Onsager's bound for Y²³⁺

In atomic units and in the continuum, 16 electrons around a fixed charge 39 have H = Σ (pᵢ²/2 − 39/rᵢ) + Σ 1/rᵢⱼ, with 120 pairs. Bound the lowest energy E.

Final and intermediate bounds are rounded outwards (lower ones down, upper ones up), with their coefficients rounded in the safe direction. Gaps and percentages come from the printed numbers.

1. Bare shells. The repulsion is positive and can be dropped. The levels −1521/(2n²), with 2n² places each, fill as 2, 8, 6, so E ≥ −(1521/2)·(2 + 8/4 + 6/9) = −3549.

2. Screened shells. Let v = δ/(e^(δr) − 1). Lowering the centrifugal 1/r² to v² + δv makes −39v solvable (Eckart), with levels −(39/n − nδ/2)²/2 for all ℓ < n. Once n²δ ≥ 78 a level counts as 0, which is higher. Their filled sum is at least
S = −(39 − δ/2)² − 4(39/2 − δ)² − 3(13 − 3δ/2)² = −3549 + 312δ − 11δ².
A cloud with potential Q(1/r − v) turns p²/2 − 39/r into Q/39 of the screened operator plus 1 − Q/39 of the bare one, and each is filled separately.

3. Onsager's inequality. The kernel (1 − e^(−μr))/r < 1/r is positive definite, and completing its square about a potential u(r)/r with u(0) = 0 gives Σ 1/rᵢⱼ ≥ Σ u(rᵢ)/rᵢ − ½∫(u′² + u″²/μ²)dr − 8μ. For u = Q(1 − rv) the integral term is Q²(δ + δ³/(5μ²))(15 − π²)/36, and (15 − π²)/36 < 1/7. The best μ/δ is near (Q²/140)^(1/3). Here and below, the rows show the best Q from a scan of integers, and a few others.
Q = 8, μ = 0.77δ: E ≥ (8/39)S − (31/39)·3549 − (64/7 + 64/(35·0.77²) + 16·0.77/2)δ ≥ −3549 + 45.61δ − 2.257δ², at least −3319 for δ = 10.
Q = 12, μ = δ: E ≥ (4/13)S − (9/13)·3549 − (144/7 + 144/(35·1²) + 16·1/2)δ ≥ −3549 + 63.31δ − 3.385δ², at least −3253 for δ = 9.4.
Q = 16, μ = 1.2δ: E ≥ (16/39)S − (23/39)·3549 − (256/7 + 256/(35·1.2²) + 16·1.2/2)δ ≥ −3549 + 76.74δ − 4.513δ², at least −3223 for δ = 8.5.
Q = 18, μ = 1.3δ: E ≥ (6/13)S − (7/13)·3549 − (324/7 + 324/(35·1.3²) + 16·1.3/2)δ ≥ −3549 + 81.83δ − 5.077δ², at least −3220 for δ = 8.1.

4. A trial state. For this bound, take the filling 1s² 2p⁶ 2s² 3d⁶, which needn't be the atom's own. Average over determinants and drop exchange. By Newton's theorem each pair repels by at most ⟨1/r⟩ of its later member, so each subshell sees a point charge Z* and can be hydrogenic. Within a nodeless one there is a further factor 1 − C(4n, 2n)/16ⁿ, at most 5/8 for 1s, 0.73 for 2p and 0.78 for 3d. Some combination of hydrogenic 1s and 2s is orthogonal to the 1s already chosen, and serves as 2s with energy at most −Z*²/8.
1s²: Z* = 39 − 5/16 = 38.6875, energy −2·38.6875²/2 ≤ −1496
2p⁶: Z* = 39 − 2 − 2.5·0.73 = 35.175, energy −6·35.175²/8 ≤ −927
2s²: Z* = 39 − 8 − 0.5 = 30.5, energy −2·30.5²/8 ≤ −232
3d⁶: Z* = 39 − 10 − 2.5·0.78 = 27.05, energy −6·27.05²/18 ≤ −243
The sum gives E ≤ −2898.

Result: −3220 ≤ E ≤ −2898. Relative to the trial state's total binding, 2898, the gaps are 22.5% (no repulsion) and 11.1% (Onsager). Screening with Q = 18 closes 50.5% of the first gap.

Uncertified slack: at Q = 18 and δ = 8.1 the true one-particle levels are 1s² −691.4, 2s² −132.0, 2p⁶ −129.7, 3s² −42.4, 3p⁴ −40.7. They sum to about −2673, against (6/13)S − (7/13)·3549 ≈ −2716, so step 2 loses 43. A numerical mean field with exchange gives −2997, which is 99 below the trial bound. That leaves 180 of the gap 322 to Onsager's step and that estimate's own error.

Rescaling step 1 shows that a state with kinetic energy T has a nuclear attraction of at most 2√(3549T). In the state of energy E, T = −E ≥ 2898 by the virial theorem, and the repulsion is the attraction less 2T. That falls with T here, so ⟨Σ 1/rᵢⱼ⟩ ≤ 2√(3549·2898) − 2·2898 ≤ 619.

Second case. Onsager's bound for Er⁵²⁺. 16 electrons around a fixed charge 68 have H = Σ (pᵢ²/2 − 68/rᵢ) + Σ 1/rᵢⱼ, with 120 pairs.

1. Bare shells. The levels −2312/n², with 2n² places each, fill as 2, 8, 6, so E ≥ −2312·(2 + 8/4 + 6/9) = −32368/3 ≥ −10790.

2. Screened shells. Their filled sum is at least
S = −(68 − δ/2)² − 4(34 − δ)² − 3(68/3 − 3δ/2)² = −32368/3 + 544δ − 11δ².

3. One kernel for everything. The kernel w = 1/r − v has a positive Fourier transform (Mathieu's inequality), and w(0) = δ/2. So the w-energy of 16 unit charges and a central −Q, self-energies included, isn't negative: Σ 1/rᵢⱼ ≥ QΣ w(rᵢ) − (16 + Q²)δ/4.
Q = 8: E ≥ (2/17)S − (15/17)·10790 − (16/4 + 64/4)δ ≥ −10790 + 44δ − 1.295δ², at least −10417 for δ = 17.
Q = 11: E ≥ (11/68)S − (57/68)·10790 − (16/4 + 121/4)δ ≥ −10790 + 53.75δ − 1.780δ², at least −10385 for δ = 15.
Q = 16: E ≥ (4/17)S − (13/17)·10790 − (16/4 + 256/4)δ ≥ −10790 + 60δ − 2.589δ², at least −10443 for δ = 12.

4. Onsager's inequality. The kernel (1 − e^(−μr))/r < 1/r is positive definite, and completing its square about a potential u(r)/r with u(0) = 0 gives Σ 1/rᵢⱼ ≥ Σ u(rᵢ)/rᵢ − ½∫(u′² + u″²/μ²)dr − 8μ. The best μ/δ is near (Q²/140)^(1/3).
Q = 8, μ = 0.77δ: E ≥ (2/17)S − (15/17)·10790 − (64/7 + 64/(35·0.77²) + 16·0.77/2)δ ≥ −10790 + 45.61δ − 1.295δ², at least −10389 for δ = 18.
Q = 12, μ = δ: E ≥ (3/17)S − (14/17)·10790 − (144/7 + 144/(35·1²) + 16·1/2)δ ≥ −10790 + 63.31δ − 1.942δ², at least −10275 for δ = 16.
Q = 16, μ = 1.2δ: E ≥ (4/17)S − (13/17)·10790 − (256/7 + 256/(35·1.2²) + 16·1.2/2)δ ≥ −10790 + 76.74δ − 2.589δ², at least −10222 for δ = 15.
Q = 18, μ = 1.3δ: E ≥ (9/34)S − (25/34)·10790 − (324/7 + 324/(35·1.3²) + 16·1.3/2)δ ≥ −10790 + 81.83δ − 2.912δ², at least −10216 for δ = 14.

5. A trial state.
1s²: Z* = 68 − 5/16 = 67.6875, energy −2·67.6875²/2 ≤ −4581
2p⁶: Z* = 68 − 2 − 2.5·0.73 = 64.175, energy −6·64.175²/8 ≤ −3088
2s²: Z* = 68 − 8 − 0.5 = 59.5, energy −2·59.5²/8 ≤ −885
3d⁶: Z* = 68 − 10 − 2.5·0.78 = 56.05, energy −6·56.05²/18 ≤ −1047
The sum gives E ≤ −9601.

Result: −10216 ≤ E ≤ −9601. Relative to the trial state's total binding, 9601, the gaps are 12.4% (no repulsion), 8.2% (Onsager, one kernel) and 6.4% (Onsager). Screening with Q = 18 closes 48.3% of the first gap.

Uncertified slack: at Q = 18 and δ = 14 the true one-particle levels are 1s² −2192.5, 2s² −477.2, 2p⁶ −473.2, 3s² −182.6, 3p⁴ −179.6. They sum to about −9262, against (9/34)S − (25/34)·10790 ≈ −9345, so step 2 loses 83. A numerical mean field with exchange gives −9795, which is 194 below the trial bound. That leaves 338 of the gap 615 to Onsager's step and that estimate's own error.

Third case. Onsager's bound for Am⁷⁹⁺. 16 electrons around a fixed charge 95 have H = Σ (pᵢ²/2 − 95/rᵢ) + Σ 1/rᵢⱼ, with 120 pairs.

1. Bare shells. The levels −9025/(2n²), with 2n² places each, fill as 2, 8, 6, so E ≥ −(9025/2)·(2 + 8/4 + 6/9) = −63175/3 ≥ −21059.

2. Screened shells. Their filled sum is at least
S = −(95 − δ/2)² − 4(95/2 − δ)² − 3(95/3 − 3δ/2)² = −63175/3 + 760δ − 11δ².

3. Onsager's inequality. The kernel (1 − e^(−μr))/r < 1/r is positive definite, and completing its square about a potential u(r)/r with u(0) = 0 gives Σ 1/rᵢⱼ ≥ Σ u(rᵢ)/rᵢ − ½∫(u′² + u″²/μ²)dr − 8μ. The best μ/δ is near (Q²/140)^(1/3).
Q = 8, μ = 0.77δ: E ≥ (8/95)S − (87/95)·21059 − (64/7 + 64/(35·0.77²) + 16·0.77/2)δ ≥ −21059 + 45.61δ − 0.9264δ², at least −20498 for δ = 25.
Q = 12, μ = δ: E ≥ (12/95)S − (83/95)·21059 − (144/7 + 144/(35·1²) + 16·1/2)δ ≥ −21059 + 63.31δ − 1.390δ², at least −20339 for δ = 23.
Q = 16, μ = 1.2δ: E ≥ (16/95)S − (79/95)·21059 − (256/7 + 256/(35·1.2²) + 16·1.2/2)δ ≥ −21059 + 76.74δ − 1.853δ², at least −20265 for δ = 21.
Q = 18, μ = 1.3δ: E ≥ (18/95)S − (77/95)·21059 − (324/7 + 324/(35·1.3²) + 16·1.3/2)δ ≥ −21059 + 81.83δ − 2.085δ², at least −20257 for δ = 20.

4. A trial state.
1s²: Z* = 95 − 5/16 = 94.6875, energy −2·94.6875²/2 ≤ −8965
2p⁶: Z* = 95 − 2 − 2.5·0.73 = 91.175, energy −6·91.175²/8 ≤ −6234
2s²: Z* = 95 − 8 − 0.5 = 86.5, energy −2·86.5²/8 ≤ −1870
3d⁶: Z* = 95 − 10 − 2.5·0.78 = 83.05, energy −6·83.05²/18 ≤ −2299
The sum gives E ≤ −19368.

Result: −20257 ≤ E ≤ −19368. Relative to the trial state's total binding, 19368, the gaps are 8.7% (no repulsion) and 4.6% (Onsager). Screening with Q = 18 closes 47.4% of the first gap.

Uncertified slack: at Q = 18 and δ = 20 the true one-particle levels are 1s² −4342.0, 2s² −984.8, 2p⁶ −979.0, 3s² −395.9, 3p⁴ −391.6. They sum to about −18886, against (18/95)S − (77/95)·21059 ≈ −19013, so step 2 loses 127. A numerical mean field with exchange gives −19653, which is 285 below the trial bound. That leaves 477 of the gap 889 to Onsager's step and that estimate's own error.